Spin conditions in density-matrix bounds: PH₂⁺, (6e, 6o)

The model geometry, chosen for the triplet, is C2v, with these bond lengths in Å: each P–H 1.42. Angle: H1–P–H2 123°. H is the Coulomb Hamiltonian of 6 electrons in the 6 natural orbitals of a CASSCF/cc-pVTZ solution, averaged equally over ³B₁ and ¹A₁, with 5 inner orbitals (3 a₁, 1 b₁, 1 b₂) kept full. This finite model is defined by its integrals in double precision, and its lower bounds say nothing about the continuum.

Orbitals (C2v labels; main atomic weights):
1 (a₁): σ(P–H); P 3s 59%, H 1s 30%
2 (b₂): σ(P–H); P 3p 49%, H 1s 47%
3 (a₁): on P; P 3p 68%, P 3s 20%
4 (b₁): P 3pπ
5 (a₁): σ*(P–H); H 1s 53%, P 3p 25%
6 (b₂): σ*(P–H); H 1s 49%, P 3p 48%

The determinant Φ with occupations |221100⟩ and unpaired spins up lies at −341.5360 hartree. E is H's lowest triplet eigenvalue, in millihartree (mEh) from there, and −E will be called the correlation energy. How much does each way of imposing the spin tighten the lower bound, and can the bounds order the triplet and the singlet of this H?

Energy bounds are rounded outwards (lower ones down, upper ones up). The gaps and percentages that follow come from the printed numbers.

⟨H⟩ is linear in the one- and two-electron density matrices (the moments), so its minimum under conditions that every state obeys is a lower bound, here certified in interval arithmetic. The minimizing moments are called the optimum. With annihilators a, occupations n = a†a and their total N, ⟨B†B⟩ ≥ 0 for any linear combination B of monomials aa (D), a†a† (Q) or a†a (G). For aaa (T1) or a†aa (T2), the three-electron terms cancel in ⟨B†B + BB†⟩ ≥ 0. T2′ is ⟨B†B + CC†⟩ ≥ 0, where C is of type a†aa and B adds single annihilators to it.

Full CI (51 ³B₁ functions) gives a state Ψ with the leading weights |221100⟩ 0.971, |111111⟩ 0.0049, |201120⟩ 0.0048, |201102⟩ 0.0030, |210111⟩ 0.0027, |202110⟩ 0.0026 and occupations 1.983, 1.968, 1.001, 1.000, 0.030, 0.019. Ψ proves E ≤ −34.510 and is numerically exact, so a lower bound's gap to that is its own slack. The lowest singlet (¹A₁, led by |222000⟩ 0.920, |220200⟩ 0.049) is at most −36.337, the lowest quintet (⁵A₂, led by |211110⟩ 0.913, |121101⟩ 0.044) is at most 399.5 and the lowest septet (⁷B₁, led by |111111⟩ 1.00) is at most 1015.4.

With only ⟨X(N − 6)⟩ = 0, for X = 1 or a†a, every spin is admitted, so the singlet caps the bound at −36.337. ⟨X(S_z − 1)⟩ = 0 admits every S ≥ 1. ⟨S²⟩ = 2 on spin-averaged moments admits mixtures, such as 2/3 singlet and 1/3 quintet (2/3×0 + 1/3×6 = 2). Those trial states give 2/3×(−36.337) + 1/3×399.5 ≈ 108.9, which is above E, so this mixture does no harm. One can also fix ⟨S²⟩ together with any S_z of the triplet. In the top component, S_z = 1, which is Ψ's and has 4 ↑ and 2 ↓ electrons, ⟨S₋S₊⟩ = 2 − 1×2 = 0, so ⟨XS₊⟩ = 0 as well.

Lower bounds on E, with gaps over the correlation energy:
imposed | moments | DQG | DQG+T1 | DQG+T1+T2′ | seconds | ⟨S²⟩ at DQG
no spin | 135 | −53.83 (56%) | −42.87 (24%) | −36.65 (6.2%) | 0.07/0.1/0.4 | 1.09
S², averaged | 135 | −49.69 (44%) | −37.24 (7.9%) | −34.877 (1.1%) | 0.07/0.1/0.4 | 2.00
S_z = 1 alone | 314 | −38.26 (11%) | −34.719 (0.61%) | −34.517 (0.020%) | 0.3/0.4/1.5 | 2.01
S², S_z = 0 | 314 | −48.12 (39%) | −36.61 (6.1%) | −34.748 (0.69%) | 0.2/0.3/1.2 | 2.00
S², S_z = 1, S₊ | 314 | −37.99 (10%) | −34.697 (0.54%) | −34.516 (0.017%) | 0.2/0.3/1.4 | 2.00

The top component closes 77% of the averaged DQG gap. In a true triplet, the projection theorem gives that component's n↑, n↓ = n/2 ± 1/2 ⟨s·S⟩ for an orbital with occupation n and spin s. At the DQG optima (uncertified):
orbital | n↑, n↓ in Ψ | top component | averaged n | averaged ⟨s·S⟩ | implied n↑, n↓
1 | 0.994, 0.989 | 0.993, 0.987 | 1.969 | −0.001 | 0.984, 0.985
2 | 0.985, 0.983 | 0.985, 0.980 | 1.959 | 0.011 | 0.985, 0.974
3 | 0.996, 0.005 | 0.994, 0.009 | 1.018 | 0.983 | 1.001, 0.018
4 | 0.998, 0.002 | 0.997, 0.003 | 0.987 | 0.999 | 0.993, −0.006
5 | 0.017, 0.013 | 0.018, 0.013 | 0.039 | 0.002 | 0.021, 0.019
6 | 0.011, 0.007 | 0.014, 0.008 | 0.029 | 0.005 | 0.017, 0.012
No triplet has n₄↓ = −0.006.

Even in the top component, the DQG optimum violates T1, for example on orbitals 2 [σ(P–H)], 3 [on P] and 5, 6 [σ*(P–H)]. Take B₁ = a₆↓a₅↓a₂↑ and B₂ = a₆↓a₃↓a₂↑ (braces are anticommutators).
rounded mean of | Ψ | DQG
{B₁†, B₁} = n₂↑n₅↓n₆↓ + (1−n₂↑)(1−n₅↓)(1−n₆↓) = 1 − n₂↑ − n₅↓ − n₆↓ + n₂↑n₅↓ + n₂↑n₆↓ + n₅↓n₆↓ | 0.0046 | 0.0040
{B₂†, B₂} = n₂↑n₃↓n₆↓ + (1−n₂↑)(1−n₃↓)(1−n₆↓) | 0.0069 | 0.0028
{B₁†, B₂} = [n₂↑n₆↓ − (1−n₂↑)(1−n₆↓)]a†₅↓a₃↓ = −(1 − n₂↑ − n₆↓)a†₅↓a₃↓ | −0.0050 | −0.0055
In the last column the cross term's size exceeds the Cauchy–Schwarz limit √(0.0040×0.0028) = 0.0033. For B = B₁ + B₂, ⟨B†B + BB†⟩ = 0.0040 + 0.0028 − 2×0.0055 = −0.0042, against 0.0015 in Ψ. Alone, this 2×2 block gives E ≥ −37.82, closing 4.9% of the gap.

There too, the DQG optimum violates T2, for example on orbitals 1, 2 [σ(P–H)], 3 [on P] and 5 [σ*(P–H)]. Take B₁ = a†₅↓a₂↓a₁↓, B₂ = a†₃↓a₂↓a₁↓ and B₃ = a†₂↑a₅↑a₁↓.
rounded mean of | Ψ | DQG
{B₁†, B₁} = n₁↓n₂↓(1−n₅↓) + (1−n₁↓)(1−n₂↓)n₅↓ = n₅↓ + n₁↓n₂↓ − n₁↓n₅↓ − n₂↓n₅↓ | 0.9722 | 0.9768
{B₂†, B₂} = n₁↓n₂↓(1−n₃↓) + (1−n₁↓)(1−n₂↓)n₃↓ | 0.9723 | 0.9766
{B₃†, B₃} = n₁↓(1−n₂↑)n₅↑ + (1−n₁↓)n₂↑(1−n₅↑) | 0.0092 | 0.0054
{B₁†, B₂} = −[n₁↓n₂↓ − (1−n₁↓)(1−n₂↓)]a†₃↓a₅↓ = (1 − n₁↓ − n₂↓)a†₃↓a₅↓ | 0.0001 | 0.0004
{B₁†, B₃} = [n₁↓ + (1−n₁↓)]a†₂↑a†₂↓a₅↓a₅↑ = a†₂↑a†₂↓a₅↓a₅↑ | −0.0687 | −0.0687
{B₂†, B₃} = −[n₁↓ + (1−n₁↓)]a†₂↑a†₂↓a₅↑a₃↓ = −a†₂↑a†₂↓a₅↑a₃↓ | −0.0505 | −0.0576
For B = B₁ + B₂ + 12B₃, the last column gives ⟨B†B + BB†⟩ = 0.9768 + 0.9766 + 144×0.0054 + 2×0.0004 − 24×0.0687 − 24×0.0576 = −0.2994, against 0.4087 in Ψ. Alone, this 3×3 block gives E ≥ −37.85, closing 4.0% of the gap.

With averaged moments, the DQG optimum violates T1, for example on orbitals 2 [σ(P–H)], 4 [P 3pπ] and 5 [σ*(P–H)]. Take B₁ = a₅↑a₄↓a₂↑ and B₂ = a₅↑a₄↑a₂↓.
rounded mean of | averaged Ψ | DQG
{B₁†, B₁} = n₂↑n₄↓n₅↑ + (1−n₂↑)(1−n₄↓)(1−n₅↑) = 1 − n₂↑ − n₄↓ − n₅↑ + n₂↑n₄↓ + n₂↑n₅↑ + n₄↓n₅↑ | 0.008 | 0.001
{B₂†, B₂} = n₂↓n₄↑n₅↑ + (1−n₂↓)(1−n₄↑)(1−n₅↑) | 0.007 | 0.001
{B₁†, B₂} = [n₅↑ + (1−n₅↑)]a†₂↑a†₄↓a₄↑a₂↓ = a†₂↑a†₄↓a₄↑a₂↓ | 0.000 | 0.006
In the last column the cross term's size exceeds the Cauchy–Schwarz limit √(0.001×0.001) = 0.001. For B = B₁ − B₂, ⟨B†B + BB†⟩ = 0.001 + 0.001 − 2×0.006 = −0.010, against 0.015 in the averaged Ψ.

The singlet is bounded with averaged moments and ⟨S²⟩ = 0. With the top component's bounds and the two trial energies, that encloses its height above the triplet.
conditions | singlet ≥ | at least | at most
DQG | −44.95 | −44.95 − (−34.510) = −10.440 | −36.337 − (−37.99) = 1.653
DQG+T1 | −38.71 | −38.71 − (−34.510) = −4.200 | −36.337 − (−34.697) = −1.640
DQG+T1+T2′ | −36.398 | −36.398 − (−34.510) = −1.888 | −36.337 − (−34.516) = −1.821
DQG+T1 proves that the singlet is the lower of the two in these orbitals, and the last rung pins the splitting to a width of 0.067, or 3.7% of the trial energies' difference.